Building the Kantorovich potential of three electrons on 10 sites of a triangular lattice

A finite lattice model has three electrons, at most one per site. Along two unit vectors at 60°, the sites are A (2,0), B (3,0), C (4,0), D (1,1), E (2,1), F (3,1), G (4,1), H (0,2), J (1,2), K (2,2):

    A B C
   D E F G
  H J K

The Coulomb pair energy 36/r is rounded to w = 36, 21, 18, 14, 12, 10, 10 at squared distances r² = 1, 3, 4, 7, 9, 12, 13. The mean occupations are ρ = A 0.2, B 0.5, C 0.2, D 0.2, E 0.3, F 0.3, G 0.5, H 0.4, J 0.2, K 0.2. A plan is a mixture of configurations (lists of occupied sites) with these means, and V is the least mean repulsion of any plan. No quantum state with these occupations has less.

The pair energies are
   B  C  D  E  F  G  H  J  K
A 36 18 36 36 21 14 18 21 18
B    36 21 36 36 21 14 18 21
C       14 21 36 36 10 14 18
D          36 18 12 36 36 21
E             36 18 21 36 36
F                36 14 21 36
G                   10 14 21
H                      36 18
J                         36

Given any potential u on the sites, call a configuration's repulsion minus its sum of u its net energy. If c is the lowest of the 120 net energies, averaging gives V ≥ c + Σ u_i ρ_i. Start from the potential of ρ less the one unit of charge nearest the site (its own first), rounded: u = A 39, B 46, C 41, D 40, E 54, F 54, G 32, H 28, J 40, K 40. The lowest is CEH, with c = 52 − 41 − 54 − 28 = −71, so V ≥ −71 + 122.6 = 51.6.

If every lowest configuration has at most k electrons in a set S, but ρ(S) > k, raising u on S by δ gains δ(ρ(S) − k), until a fuller configuration ties. Each step scans many sets for an S with a large gain. It lists the configurations that are lowest, then one that ties with them soonest and its present net energy.
1. S = BEFGK has ρ = 1.8 but gets 1 from CEH. BDF has 2 there, at 75 − 46 − 40 − 54 = −65, so δ = 6. Now u = (39, 52, 41, 40, 60, 60, 38, 28, 40, 46), c = −77, V ≥ 56.4.
2. S = CFGK has ρ = 1.2 but gets 1 from BDF, BFJ, BGJ, CEH, EFH, EGH. CDK has 2 there, at 53 − 41 − 40 − 46 = −74, so δ = 3. Now u = (39, 52, 44, 40, 60, 63, 41, 28, 40, 49), c = −80, V ≥ 57.
3. S = ABHK has ρ = 1.3 but gets 1 from BDF, BFJ, BGJ, CDK, CEH, EFH, EGH. BFH has 2 there, at 64 − 52 − 63 − 28 = −79, so δ = 1. Now u = (40, 53, 44, 40, 60, 63, 41, 29, 40, 50), c = −81, V ≥ 57.3.
4. S = A has ρ = 0.2 but gets none from BDF, BFH, BFJ, BGJ, BGK, CDK, CEH, EFH, EGH. ACK has 1 there, at 54 − 40 − 44 − 50 = −80, so δ = 1. Now u = (41, 53, 44, 40, 60, 63, 41, 29, 40, 50), c = −81, V ≥ 57.5.

The lowest configurations can now be mixed into ρ, and such a plan attains the bound:
probability | configuration | repulsion | sum of u
0.3 | EGH | 18 + 21 + 10 = 49 | 130
0.2 | ACK | 18 + 18 + 18 = 54 | 135
0.2 | BDF | 21 + 36 + 18 = 75 | 156
0.2 | BGJ | 21 + 18 + 14 = 53 | 134
0.1 | BFH | 36 + 14 + 14 = 64 | 145
Hence V = 0.3·49 + 0.2·54 + 0.2·75 + 0.2·53 + 0.1·64 = 57.5, which is 38.33 below the mean field, Σ_{i<j} w_ij ρ_i ρ_j = 95.83. Relative to that 38.33, the gap was 15% initially, 2.9% after step 1, 1.3% after step 2 and 0.52% after step 3.

An error in the potential leaves the bound valid, at this price:
change | a lowest configuration | change in c | change in Σ u_i ρ_i | loss
u_B + 5 | BDF | −5 | 2.5 | 2.5
u_B − 5 | ACK | 0 | −2.5 | 2.5
u_H + 5 | BFH | −5 | 2 | 3
u_H − 5 | ACK | 0 | −2 | 2
u_F + 5 | AFJ | −5 | 1.5 | 3.5
u_F − 5 | ACK | 0 | −1.5 | 1.5
u_C + 5 | ACK | −5 | 1 | 4
u_C − 5 | AFJ | 0 | −1 | 1